Can H₇⁶⁺ as a piece of the simple cubic lattice hold together at any size?

Nuclei 1–7, each of charge 1, are fixed at (0,0,1), (0,1,1), (1,1,0), (1,1,1), (1,2,1), (2,1,1) and (2,1,2), in units of a. An electron in ℝ³, at distances r₁, …, r₇ from them, has H = −½Δ − 1/r₁ − … − 1/r₇ in atomic units. Does its ground energy E(a), plus the nuclear repulsion, ever fall below hydrogen's −0.5? If the charges are multiplied by t, below which t* does some size fall under the scaled atom's −0.5t²?

Bounds are rounded outwards (lower ones down, upper ones up), with coefficients of −1/a² rounded up and sizes after "up to" rounded down. The gap comes from the printed bounds.

The point group C₂ makes the sites within {1,7}, {2,6} and {3,5} equivalent. The repulsion is u/a with u = 6/1 + 7/1.41 + 2/1.73 + 1/2 + 4/2.24 + 1/2.45, which with exact distances is between 14.8 and 14.9. So H₇⁶⁺ can be bound only where B = a(−0.5 − E) exceeds u.

Large a. For any vector field F, ‖∇ψ + Fψ‖² ≥ 0 shows that E is above the least value of W = potential + ½div F − ½F². Take F radial, of size Z(1 − r²/(0.5a)²), within 0.5a of each nucleus Z, and zero elsewhere. There the other charges Z′, at distances xa, attract by at most Φ/a + Gr/a², with Φ = Σ Z′/x and G = Σ Z′/(x(x − 0.5)). So W ≥ −Z²/2 − Φ/a − Gr/a² + (Z²r²/2 − 2Zr)/(0.5a)². Minimizing over r leaves −Z²/2 − Φ/a − (2 + 0.25G/Z)²/(0.5a²). Outside, W is harmonic, and it jumps up on leaving a sphere, so it is no lower. With exact distances and Φ and G rounded up, E is above the least of these:
site 1: Φ = 1/1 + 1/1.41 + 1/1.73 + 2/2.24 + 1/2.45 ≈ 3.59 and G = 1/(1×0.5) + 1/(1.41×0.914) + 1/(1.73×1.23) + 2/(2.24×1.74) + 1/(2.45×1.95) ≈ 3.97, giving −0.5 − 3.59/a − 18/a²;
site 2: Φ = 2/1 + 2/1.41 + 1/2 + 1/2.24 ≈ 4.37 and G = 2/(1×0.5) + 2/(1.41×0.914) + 1/(2×1.5) + 1/(2.24×1.74) ≈ 6.14, giving −0.5 − 4.37/a − 25/a²;
site 3: Φ = 1/1 + 3/1.41 + 1/1.73 + 1/2.24 ≈ 4.15 and G = 1/(1×0.5) + 3/(1.41×0.914) + 1/(1.73×1.23) + 1/(2.24×1.74) ≈ 5.05, giving −0.5 − 4.15/a − 21.3/a²;
site 4: Φ = 4/1 + 2/1.41 ≈ 5.42 and G = 4/(1×0.5) + 2/(1.41×0.914) ≈ 9.55, giving −0.5 − 5.42/a − 38.6/a².

Small a. E rises with a (Lieb–Simon) from the united atom's −24.5, so B ≤ u up to a = 14.8/24 ≥ 0.61. Birman–Schwinger floors carry that on. They keep 3 shells of Sturmians a site, and overstate the attraction by giving all later shells the next one's strength, 1/4:
E(0.61) ≥ −7.86 covers a ≤ 14.8/7.36, so up to 2.
E(2) ≥ −3.57 covers a ≤ 14.8/3.07, so up to 4.8.
From 4.8 on, the large-a formula gives B ≤ 13.5 ≤ 14.8. So no size of this H₇⁶⁺ is bound. With 1 and 2 shells the steps only get to 1.9 and 3.6. It takes 2 steps with 3 shells (50 ms) and 2 steps with 4 shells (70 ms).

Charges times t, at size a/t, have t² times the energy and t³ times the repulsion, so t* = sup B/u. (Below it the cluster beats one atom and bare nuclei, though it may still break up in other ways.) The floors below use 9 shells, or where starred Neumann bracketing with a sphere around each nucleus. Between rows E rises, and a²E lies above its chord, being a minimum of functions linear in a. That gives a ceiling on B throughout the stretch from the row before. The last column, from Gaussians, is uncertified.
a | E ≥ | B ≤ | B ≤, throughout | B ≈
0.5 | −8.905 | 4.21 | 4.46 | 4.20
1 | −5.490 | 4.99 | 4.99 | 4.99
1.5 | −4.032 | 5.30 | 5.30 | 5.29
2 | −3.217 | 5.44 | 5.44 | 5.42
2.5 | −2.698 | 5.50 | 5.50 | 5.47
3 | −2.341 | 5.53 | 5.53 | 5.49
4 | −1.890 | 5.56 | 5.59 | 5.47
5 | −1.631 | 5.66 | 5.66 | 5.44
6 | −1.477 | 5.87 | 5.87 | 5.43
8 | −1.335 | 6.68 | 6.68 | 5.42
10 | −1.291 | 7.91 | 7.91 | 5.42
12 | −1.185* | 8.22 | 8.22 | 5.42
15 | −1.010* | 7.65 | 8.22 | 5.41
Beyond 15, the large-a formula gives B ≤ 8. At a = 2.5 a Sturmian trial function has E ≤ −2.677, so B reaches 5.44. The ceiling 8.22 comes from 12 ≤ a ≤ 15, where B is really about 5.41, so most of the slack there is in the floors. So 5.44/14.9 ≤ t* ≤ 8.22/14.8, or t* is in [0.365, 0.556], a gap of 52% of the lower end.